Choosing moments to bound the energy of a C₁₀H₁₀ hydrocarbon with one pentagon in the Hubbard model

The molecule is C₁₀H₁₀, with the SMILES C=CC1=CC(=C)C(=C)C1=C. Its 10 carbons, numbered in that order, have one π orbital each, and the 10 bonds are 1–2–3–4–5–6, 7–8, 9–10, 3–9, 5–7 and 7–9. The Hamiltonian is H = −t Σ hᵢⱼ + U Σ nᵢ↑nᵢ↓, where hᵢⱼ = Σσ (c†ᵢσ cⱼσ + h.c.) hops along a bond. Here t = 1 and U = 4, so energies are in units of t.

E₀ is the lowest energy of this finite lattice model with 10 π electrons. Which of 10 families of constraints raise a lower bound on it most cheaply?

Bounds are rounded outwards (lower ones down, upper ones up), and in the table of candidates, shares between 1.5% and 2% are rounded down. Unless stated otherwise, gaps and percentages come from the printed numbers.

The Hückel levels are −2.369, −1.497, −1.198, −0.736, −0.329, 0.372, 0.575, 1.080, 1.987 and 2.115, so 10 free electrons close a shell below a gap of 0.701, at a total of −12.26. With the interaction, the best determinant found, which breaks spin symmetry with |n↑ − n↓| up to 0.88, gives E₀ ≤ −4.2984, and a Lanczos vector of spin 0 over 63,504 determinants gives E₀ ≤ −5.6064. Their difference, 1.3080, serves as the correlation energy.

A ground state makes the matrix ⟨A†B⟩ positive semidefinite for A, B in any list of operators, and has ⟨A†(Σnᵢ − 10)⟩ = 0, so the least ⟨H⟩ under these conditions is a lower bound. The first list has 1, cᵢσ, nᵢ, nᵢ↑nᵢ↓, cᵢ↑cᵢ↓, the spins Sᵢ and their adjoints. Averaging over spin rotations leaves 335 unknown moments, and the bound is −12.2557. No state has the optimal moments found. They make atom 7 empty, single and double with probabilities p₀ = 0.000, p₁ = 1.000 and p₂ = 0.000, for which Cauchy–Schwarz limits √(⟨h₅₇⟩² + ⟨h₇₈⟩² + ⟨h₇₉⟩²) to √(8p₁)(√p₀ + √p₂) = 0.00, yet they have √(0.737² + 1.686² + 0.756²) = 1.99.

At atom 3 the equations of motion are
  [c₃↑, H] = −c₂↑ − c₄↑ − c₉↑ + 4n₃↓c₃↑,
  [n₃↓c₃↑, H] = 4n₃↓c₃↑ − (n₃↓c₂↑ − S⁻₃c₂↓ + c†₂↓c₃↑c₃↓) − (n₃↓c₄↑ − S⁻₃c₄↓ + c†₄↓c₃↑c₃↓) − (n₃↓c₉↑ − S⁻₃c₉↓ + c†₉↓c₃↑c₃↓).
They suggest some of these 10 candidates, each taken together with adjoints, spin-rotated images and i ↔ j:
- Hubbard operators: nᵢ↓cᵢ↑ on the 10 atoms
- bond hops: c†ᵢσ cⱼσ′ on the 10 bonds
- spin-dressed electrons: Sᶻᵢcⱼ↑ + S⁻ᵢcⱼ↓ on the 10 bonds
- charge-dressed electrons: nᵢcⱼ↑ on the 10 bonds
- assisted hops: Σσ (nᵢ,−σ − ½)c†ᵢσ cⱼσ on the 10 bonds
- spin-dressed Hubbard operators: Sᶻᵢ(nⱼ↓ − ½)cⱼ↑ + S⁻ᵢ(nⱼ↑ − ½)cⱼ↓ on the 10 bonds
- distant spin dressings: Sᶻᵢcₖ↑ + S⁻ᵢcₖ↓ on the 14 pairs i, k two bonds apart
- distant charge dressings: nᵢcₖ↑ on the 14 pairs i, k two bonds apart
- two-site density matrices: ρ ⪰ 0 on the 10 bonds
- three-site density matrices: ρ ⪰ 0 on the 14 connected triples

Each round tries every candidate left. The table gives the share of the remaining gap that it closes, and in brackets the moments that it adds. Of those that close at least 2% and a third of the round's largest share, the best per added moment is kept. A row ends when its family is kept, and too large means over 3500 moments. Nothing tried in round 6 reaches 2%, so we stop there. Figures for sets whose bounds aren't printed use unrounded values.

candidate | round 1 | round 2 | round 3 | round 4 | round 5 | round 6
Hubbard operators | 87% (135) | 77% (105)
bond hops | 83% (426) | 73% (406) | 9% (406) | 18% (364) | 1% (364) | 1% (300)
spin-dressed electrons | 0% (356) | 45% (326) | 58% (486)
charge-dressed electrons | 67% (356) | 44% (326) | 19% (486) | 7% (748) | 9% (1024) | too large
assisted hops | 52% (752) | 33% (722) | 0% (708) | <0.1% (708) | 0.1% (680) | too large
spin-dressed Hubbard operators | 0% (412) | 14% (382) | 30% (486) | 44% (678)
distant spin dressings | 0% (599) | 17% (599) | 31% (757) | 54% (1139) | 48% (1540)
distant charge dressings | 1% (591) | 6% (591) | 4% (749) | 1.8% (1190) | 3% (1517) | too large
two-site density matrices | 43% (30)
three-site density matrices | 75% (1024) | 56% (994) | 17% (952) | 35% (798) | 20% (700) | too large

round | added | moments | largest block | seconds for the kept set | E₀ ≥ | gap/correlation energy
1 | two-site density matrices | 365 | 20 | 0.2 | −9.4046 | 290%
2 | Hubbard operators | 470 | 20 | 0.4 | −6.4826 | 67%
3 | spin-dressed electrons | 956 | 40 | 1.2 | −5.9712 | 28%
4 | spin-dressed Hubbard operators | 1634 | 60 | 3.4 | −5.8122 | 16%
5 | distant spin dressings | 3174 | 88 | 20 | −5.7144 | 8.3%

The spin-dressed electrons work together with the two-site density matrices: they raise the bound by under 0.001 in round 1, but by 1.694 in round 2. Once the Hubbard operators are in, the gain from bond hops falls from 2.755 to 0.078. Leaving one family out of the final set multiplies its gap by 1.04 (two-site density matrices), 13 (Hubbard operators), 2.4 (spin-dressed electrons), 1.56 (spin-dressed Hubbard operators) and 1.91 (distant spin dressings).

Here are some uncertified moments of the optima found, beside the trial state's. Some spin correlations are left out.

moment | round 1 | round 2 | round 5 | trial state
⟨n₁⟩ | 1.002 | 1.001 | 1.000 | 1.000
⟨n₂⟩ | 0.997 | 0.997 | 1.000 | 1.000
⟨n₃⟩ | 1.000 | 1.001 | 1.004 | 1.004
⟨n₄⟩ | 1.002 | 1.002 | 1.004 | 1.004
⟨n₅⟩ | 1.003 | 1.000 | 1.001 | 1.000
⟨n₆⟩ | 0.996 | 1.000 | 0.998 | 0.997
⟨n₇⟩ | 1.001 | 1.000 | 1.000 | 1.001
⟨n₁↑n₁↓⟩ | 0.063 | 0.061 | 0.072 | 0.073
⟨n₂↑n₂↓⟩ | 0.061 | 0.093 | 0.100 | 0.099
⟨n₃↑n₃↓⟩ | 0.056 | 0.105 | 0.123 | 0.120
⟨n₄↑n₄↓⟩ | 0.051 | 0.080 | 0.101 | 0.101
⟨n₅↑n₅↓⟩ | 0.052 | 0.112 | 0.120 | 0.118
⟨n₆↑n₆↓⟩ | 0.048 | 0.050 | 0.067 | 0.071
⟨n₇↑n₇↓⟩ | 0.055 | 0.107 | 0.117 | 0.116
⟨h₁₂⟩ | 1.320 | 1.243 | 1.276 | 1.307
⟨h₂₃⟩ | 1.253 | 0.891 | 0.749 | 0.690
⟨h₃₄⟩ | 1.121 | 0.983 | 1.111 | 1.149
⟨h₃₉⟩ | 0.955 | 0.805 | 0.701 | 0.638
⟨h₄₅⟩ | 1.144 | 0.919 | 0.789 | 0.708
⟨h₅₆⟩ | 1.197 | 1.099 | 1.159 | 1.221
⟨h₅₇⟩ | 0.992 | 0.774 | 0.658 | 0.606
⟨S₁·S₂⟩ | – | – | −0.523 | −0.545
⟨S₂·S₃⟩ | – | – | −0.188 | −0.155
⟨S₃·S₄⟩ | – | – | −0.396 | −0.409
⟨S₃·S₉⟩ | – | – | −0.146 | −0.122
⟨S₄·S₅⟩ | – | – | −0.202 | −0.162
⟨S₅·S₆⟩ | – | – | −0.438 | −0.475

With the multipliers checked in interval arithmetic, the families kept give −5.7144 ≤ E₀ ≤ −5.6064. For other values of U, here is the bracket with the first list and Hubbard operators, and the share of it that one more family closes.

U | 1 | 2 | 8 | 16
E₀ ≤ | −9.985 | −8.149 | −3.212 | −1.673
E₀ ≥ | −10.131 | −8.583 | −4.208 | −2.370
bond hops | 0% | 0.2% | 3% | 2%
spin-dressed electrons | 58% | 58% | 62% | 68%
charge-dressed electrons | 25% | 21% | 20% | 17%
assisted hops | 0% | 0% | 0% | 0%
spin-dressed Hubbard operators | 26% | 24% | 50% | 67%
distant spin dressings | 41% | 38% | 22% | 12%
distant charge dressings | 15% | 9% | 1% | 0.2%
two-site density matrices | 0% | 0% | 0% | 0%
three-site density matrices | 7% | 11% | 23% | 27%